Five impenetrable particles of unequal masses

Point particles of masses 3, 1, 3, 3 and 3 keep that order in a hard box of length 1. H = −Σ(1/mᵢ)∂ᵢ², and ψ vanishes at every contact, so this is a billiard in a 5-simplex. Bound its ground energy E, in units of π².

Bounds are rounded outwards (lower ones down, upper ones up). Percentages come from the printed bounds.

Equal masses m are free fermions with E = 55/m, and adding mass lowers E, so 55/3 ≤ E ≤ 55.

Let s₀, …, s₅ be the gaps. Their product φ is positive, and its local energy Hφ/φ, whose minimum is a lower bound (Barta), is 2/(3s₀s₁) + 2/(s₁s₂) + 2/(3s₂s₃) + 2/(3s₃s₄) + 2/(3s₄s₅). Apply AM–GM with the weights (6, 8, 4, 5, 6)/29. The resulting monomial is least at s = (6, 14, 12, 9, 11, 6)/58, so π²E ≥ 8×29³/(6¹²·8⁸·9⁹·11¹¹·12¹⁶·14¹⁴·15⁵·18¹²)^(1/29), or E ≥ 14.54.

Dropping the kinetic energy of every (k + 1)-th particle turns it into a wall that may stand anywhere. A block between walls costs e/length², and by Hölder the blocks together cost at least (Σ∛e)³. Unequal blocks are triangles and tetrahedra, certified by finite elements. Their e and all cube roots are rounded down.

k | frozen particles | blocks' masses and e | cost
1 | 1, 3, 5 | (1) 1; (3) 1/3 | (1 + 0.693)³ ≥ 4.852
1 | 2, 4 | (3) 1/3; (3) 1/3; (3) 1/3 | (0.693 + 0.693 + 0.693)³ ≥ 8.985
2 | 1, 4 | (1, 3) 3.111; (3) 1/3 | (1.459 + 0.693)³ ≥ 9.966
2 | 2, 5 | (3) 1/3; (3, 3) 5/3 | (0.693 + 1.185)³ ≥ 6.623
2 | 3 | (3, 1) 3.111; (3, 3) 5/3 | (1.459 + 1.185)³ ≥ 18.48
3 | 1, 5 | (1, 3, 3) 7.330 | (1.942)³ ≥ 7.323
3 | 2 | (3) 1/3; (3, 3, 3) 14/3 | (0.693 + 1.671)³ ≥ 13.21
3 | 3 | (3, 1) 3.111; (3, 3) 5/3 | (1.459 + 1.185)³ ≥ 18.48
3 | 4 | (3, 1, 3) 7.028; (3) 1/3 | (1.915 + 0.693)³ ≥ 17.73

Each particle moves in k of its k + 1 rows, so E ≥ 4.852 + 8.985 ≥ 13.83, E ≥ (9.966 + 6.623 + 18.48)/2 ≥ 17.53 and E ≥ (7.323 + 13.21 + 18.48 + 17.73)/3 ≥ 18.91. From above, try Πsᵃ, with a power a for each gap.

gap | adjacent Σ1/m | a | Σ(1/m)/(2a − 1) | mean s
s₀ | 1/3 | 1 | 1/3 | 3/21 = 0.143
s₁ | 1/3 + 1 = 4/3 | 3/2 | 2/3 | 4/21 = 0.190
s₂ | 1 + 1/3 = 4/3 | 3/2 | 2/3 | 4/21 = 0.190
s₃ | 1/3 + 1/3 = 2/3 | 5/4 | 4/9 | 3.5/21 = 0.167
s₄ | 1/3 + 1/3 = 2/3 | 5/4 | 4/9 | 3.5/21 = 0.167
s₅ | 1/3 | 1 | 1/3 | 3/21 = 0.143

With Σ(2a + 1) = 21 and the fourth column's sum, Dirichlet's integral gives π²E ≤ 20×19×(26/9)/4. A polynomial factor improves on it:

degree | terms | E ≤ | excess over 18.91 | time
0 | 1 | 27.81 | 47% | 8 ms
1 | 6 | 27.38 | 45% | 6 ms
2 | 21 | 25.23 | 33% | 6 ms
3 | 56 | 24.68 | 31% | 10 ms

So 18.91 ≤ E ≤ 24.68, where the lower bound is that of k = 3. The last trial state has the mean gaps (0.133, 0.206, 0.206, 0.164, 0.161, 0.130).